Sum-rule bounds on the π polarizability of maleimide

Maleimide, C₄H₃NO₂, is the planar ring NH–C(O)–CH–CH–C(O), numbered 1 to 5 in that order, with O6 on C2 and O7 on C5. The ring atoms lie on a circle in the yz plane, with z pointing from its centre to N1 and numbers increasing from +z towards +y, and outside bonds are radial. Its bonds, and their symmetric copies, are N1–C2 = 1.40, C2–C3 = 1.50, C3–C4 = 1.35, C2–O6 = 1.21, N–H = 1.01 and C–H = 1.09 Å. Ĥ is the Coulomb Hamiltonian of 8 π electrons (42 more are frozen) in 7 orbitals: π₁² π₂² π₃² π₄² of Hartree–Fock (RHF) in cc-pVDZ, and the 3 virtual π combinations closest to the STO-3G space. Its rounded integrals define a finite-basis problem, not the continuum one. Energies are in Eh, with totals counted from E(RHF) = −357.433 Eh. The Fock levels are π₁ −0.644 (30% on N1), π₂ −0.551 (31% each on O6 and O7), π₃ −0.433 (54% on N1), π₄ −0.422 (42% each on C3 and C4), π₅ 0.111 (21% each on C3 and C4), π₆ 0.313 (30% each on C2 and C5) and π₇ 0.340 (28% each on C3 and C4). Percentages are uncertified weights of orbitals on atoms and, below, of vectors in excitations i → a of the RHF determinant (only the largest are listed).

ψ is the lowest of 254 ¹A₁ states (in C₂v). An excited state n, at ω above it, has strength s = |⟨n|Y|ψ⟩|², where Y sums the electrons' coordinates. Bound α_yy = 2Σs/ω, and likewise α_zz, in atomic units, from the sums m_k = Σsωᵏ, which are expectation values in ψ, and a sharp floor under ω. Bounds are rounded outwards. Widths are taken from the printed bounds; other table entries, intermediate steps and diagnostics use unrounded values.

Y takes ψ into 236 excited ¹B₂ states, as 36% π₄ → π₅, 28% π₃ → π₅ and 17% π₃ → π₇. The lowest (65% π₃ → π₅) has ω ≥ Δ = 0.297. Both ψ and Δ come from an untimed diagonalization, and are then verified. The sums are m₀ = 7.02059, m₁ = 2.88640, m₂ = 1.25282 and m₃ = 0.588000. Putting every ω at Δ gives Unsöld's α_yy ≤ 2m₀/Δ = 14.041/0.297 ≈ 47.3. The mean is a₁ = m₁/m₀ = 0.41113, so by convexity α_yy ≥ 14.041/0.41113 ≈ 34.1. With the variance b₁² = m₂/m₀ − a₁² ≈ 0.00942, the worst case is a 2×2 matrix with elements a₁, b₁ and a* that has one level at Δ. That needs a* = 0.297 + 0.00942/(0.41113 − 0.297) ≈ 0.3795, so α_yy ≤ 14.041/(0.41113 − 0.00942/0.3795) ≈ 36.4. From m₃ the true element is a₂ ≈ 0.6916, and 14.041/(0.41113 − 0.00942/0.6916) ≈ 35.32 is a lower bound again. In general the sums through m_2k fix k Lanczos steps, and α_yy = 2m₀/(a₁ − b₁²/(a₂ − b₂²/…)). As the derivatives of 1/ω alternate in sign, this is too low when cut off after a_k (Gauss), and too high when closed by the a* that puts a pole at Δ (Radau):
k | a_k | b_k | a* | α_yy ≥ | ≤ | width/middle
1 | 0.4111 | 0.09705 | 0.3795 | 34.1 | 36.4 | 6.5%
2 | 0.6916 | 0.3198 | 0.6248 | 35.32 | 35.71 | 1.1%
3 | 1.031 | 0.3234 | 0.5542 | 35.526 | 35.583 | 0.16%
4 | 1.157 | 0.4819 | 0.6824 | 35.549 | 35.562 | 0.037%
5 | 1.261 | 0.6256 | 0.9730 | 35.5547 | 35.5580 | 0.0093%

The 5 steps take 0.5 ms. At k = 2, Gauss puts the rounded strengths 6.397 at 0.381 and 0.624 at 0.722, and Radau 1.898 at 0.297, 5.013 at 0.442 and 0.110 at 0.989. The uncertified spectrum's main lines are 0.514 at 0.298 (65% π₃ → π₅), 4.33 at 0.365 (69% π₄ → π₅) and 1.25 at 0.503 (58% π₃ → π₇). Radau's pole at Δ gives 36% of its bound, but the real level only 9.7% of α_yy. The upper side has 38% of the unrounded slack. The oscillator strengths sum to 2m₁ = 5.77, against 8 active electrons.

Z takes ψ into 253 excited ¹A₁ states, as 52% π₄ → π₆, 22% π₂ → π₅ and 7.7% π₁ → π₆. The lowest (33% π₂ → π₅) has ω ≥ Δ = 0.372. Here m₀ = 1.648, so α_zz ≤ 3.296/0.372 ≈ 8.87, and then:
k | a_k | b_k | a* | α_zz ≥ | ≤ | width/middle
1 | 0.5209 | 0.08504 | 0.4206 | 6.32 | 6.55 | 3.6%
2 | 0.8918 | 0.3390 | 0.6158 | 6.428 | 6.456 | 0.43%
3 | 1.069 | 0.4411 | 0.8018 | 6.4424 | 6.4474 | 0.078%

By each table's last row, the difference α_yy − α_zz lies in [29.1073, 29.1156], and its sign is settled at k = 1. At a frequency ν < 0.297, 2/ω becomes 1/(ω − ν) + 1/(ω + ν). At k = 5, the ν² coefficient of α_yy lies in [248.68, 249.27], and α_yy(ν) in:
ν | k = 1 | k = 2 | k = 5
0.089 | [35.8, 38.9] | [37.29, 37.93] | [37.6505, 37.6605]
0.18 | [42.2, 50.4] | [45.1, 47.7] | [46.27, 46.39]
0.27 | [60.0, 137.9] | [69.5, 110.2] | [78.1, 84.9]